Gap of the spin-5/2 XXZ ferromagnet with kinks

An infinite spin-5/2 chain has H = Σhᵢ, with h = 25/4 − SᶻSᶻ′ − (4/5)(SˣSˣ′ + SʸSʸ′) + (3/2)(Sᶻ − Sᶻ′), where the prime marks the right site. Bound Δ, the infimum of the positive spectrum above the two polarized states and the kinks from down on the left to up on the right.

All bounds are rounded outwards (lower ones down, upper ones up). The percentage width comes from the printed bounds, as does the percentage after “more than”, which is rounded up.

Count Sᶻ + 5/2 particles on each site. A diagonal similarity turns −H into a Markov generator. A particle hops from a site with a to a neighbour with b at rate u(a)v(b) times 4/5 to the right and 1/5 to the left, where u(1…5) = 1, 2, 3, 4, 5 and v(0…4) = 5, 4, 3, 2, 1. By occupations, minus the generator has these nonzero blocks on one bond:
01 10 (and 1 more with this spectrum): [[1,−1], [−4,4]], eigenvalues 0, 5
02 11 20 (and 1 more with this spectrum): [[10,−10,0], [−16,20,−4], [0,−40,40]]/5, characteristic polynomial x(5x² − 70x + 216), eigenvalues 0, (35 − √145)/5, (35 + √145)/5
03 12 21 30 (and 1 more with this spectrum): [[15,−15,0,0], [−12,20,−8,0], [0,−32,35,−3], [0,0,−60,60]]/5, characteristic polynomial x(25x³ − 650x² + 5109x − 11880), eigenvalues 0, 4.24, 8.38, 13.4
04 13 22 31 40 (and 1 more with this spectrum): [[20,−20,0,0,0], [−8,20,−12,0,0], [0,−24,30,−6,0], [0,0,−48,50,−2], [0,0,0,−80,80]]/5, eigenvalues 0, 3.97, 7.40, 11.6, 17.1
05 14 23 32 41 50: [[25,−25,0,0,0,0], [−4,20,−16,0,0,0], [0,−16,25,−9,0,0], [0,0,−36,40,−4,0], [0,0,0,−64,65,−1], [0,0,0,0,−100,100]]/5, eigenvalues 0, 3.84, 6.51, 9.66, 14.4, …
The largest eigenvalue of any block is at most 103/5. The slowest blocks on two bonds are
001 010 100 (and 1 more with this spectrum): [[1,−1,0], [−4,5,−1], [0,−4,4]], eigenvalues 0, 3, 7
002 011 020 101 110 200 (and 1 more with this spectrum): [[10,−10,0,0,0,0], [−16,25,−4,−5,0,0], [0,−40,50,0,−10,0], [0,−20,0,25,−5,0], [0,0,−16,−20,40,−4], [0,0,0,0,−40,40]]/5, eigenvalues 0, 2.86, 5.80, 6.73, 9.50, …
3 particles (and 1 more with this spectrum): eigenvalues 0, 2.74, 5.40, 6.49, 8.24, …
4 particles (and 1 more with this spectrum): eigenvalues 0, 2.63, 5.04, 6.26, 7.44, …
5 particles (and 1 more with this spectrum): eigenvalues 0, 2.57, 4.81, 6.04, 6.68, …
6 particles (and 1 more with this spectrum): eigenvalues 0, 2.56, 4.98, 5.82, 7.33, …
7 particles (and 1 more with this spectrum): eigenvalues 0, 2.56, 5.17, 5.63, 7.82, …

Upper bounds. A lone particle or hole has the band w(1 − (4/5)cos k), with w = 5, so Δ ≤ 1. A kink's sector has exactly one zero mode, so by min–max the second level of any truncation is at least Δ. The configurations …00255…, …001155…, …003455…, …0010155…, …002055…, …0012455…, …004355…, …0035455… give [[25,−10,−15,0,0,0,0,0], [−16,45,0,−5,−4,−20,0,0], [−12,0,40,0,0,−15,−8,−5], [0,−20,0,50,0,0,0,0], [0,−40,0,0,75,0,0,0], [0,−8,−12,0,0,50,0,0], [0,0,−32,0,0,0,65,0], [0,0,−20,0,0,0,0,50]]/5, whose lowest level is about 1.60 and whose second is at most 6.26. A droplet, a few particles in the empty chain or holes in the full one, has no zero mode, so its first level counts. It is taken up to translation, at k = 0. Keeping more and more configurations, and leaving out sectors that repeat a last bound:
sector of | configurations kept | Δ ≤ | seconds, including any abandoned larger truncations
…0055… | 5, 23, 240 | 5.82, 4.16, 2.04 | 0.7
…00155… | 7, 30, 294 | 6.03, 3.97, 1.92 | 0.6
…00255… | 8, 34, 325 | 6.26, 3.94, 1.87 | 0.8
…00200… | 3, 5, 9, 15, 31 | 3.04, 2.34, 2.08, 2.02, 2.00 | 0.04
…00300… | 6, 15, 45, 120, 496 | 5.13, 3.66, 3.13, 3.01, 2.97 | 1
…00400… | 7, 22, 95, 372 | 9.57, 5.85, 4.37, 4.02 | 0.9
…00500… | 8, 30, 175 | 13.2, 7.90, 5.54 | 1
…005100… | 12, 51, 331 | 15.2, 9.45, 6.69 | 0.9

Lower bounds. Let εₘ be the least nonzero level of m consecutive terms with open ends. Terms more than 1 apart commute, so their products are ≥ 0, and ‖h‖ ≤ 103/5. Squaring the block and adding its translates, as Knabe did, then gives Δ ≥ (mεₘ − 103/5)/(m − 1), which no length below makes positive. More flexibly, a semidefinite program makes Σᵢⱼhᵢhⱼ/(m − |i − j|) − γΣhᵢ/m + Y⊗1 − 1⊗Y ≥ 0 on the block, where Y acts on the excited states of m − 1 terms, within each class of strings that they connect. Over all translates Y cancels and only distant products are missing, so H² ≥ γH and Δ ≥ γ.
m | largest matrix | εₘ ≥ | particles in it | unknowns in Y | γ | seconds
2 | 27 | 2.558 | 6 | 55 | 0.986 | 0.2
3 | 146 | 1.893 | 10 | 2058 | 0.986 | 7

What mattered at m = 2. Each version of that inequality is limited by a worst block state (uncertified), whose products at distance 0, 1, … add up to about the best γ, in units of its energy.
version | % of its energy in the leading parts of h, by particles n on the bond | products by distance | γ
Y = 0 | n = 4: 20, n = 6: 20, n = 2: 12, n = 8: 12, the rest: 36 | 4.407, −3.498 | 0.908
full | n = 1: 35.8, n = 9: 35.8, n = 2: 5.7, n = 8: 5.7, the rest: 17.0 | 4.815, −3.829 | 0.986

So 0.986 ≤ Δ ≤ 1, a width of 1.4% of the upper bound. No kink or droplet has a positive level more than 1.4% below the lower of the lone particle's and hole's bands.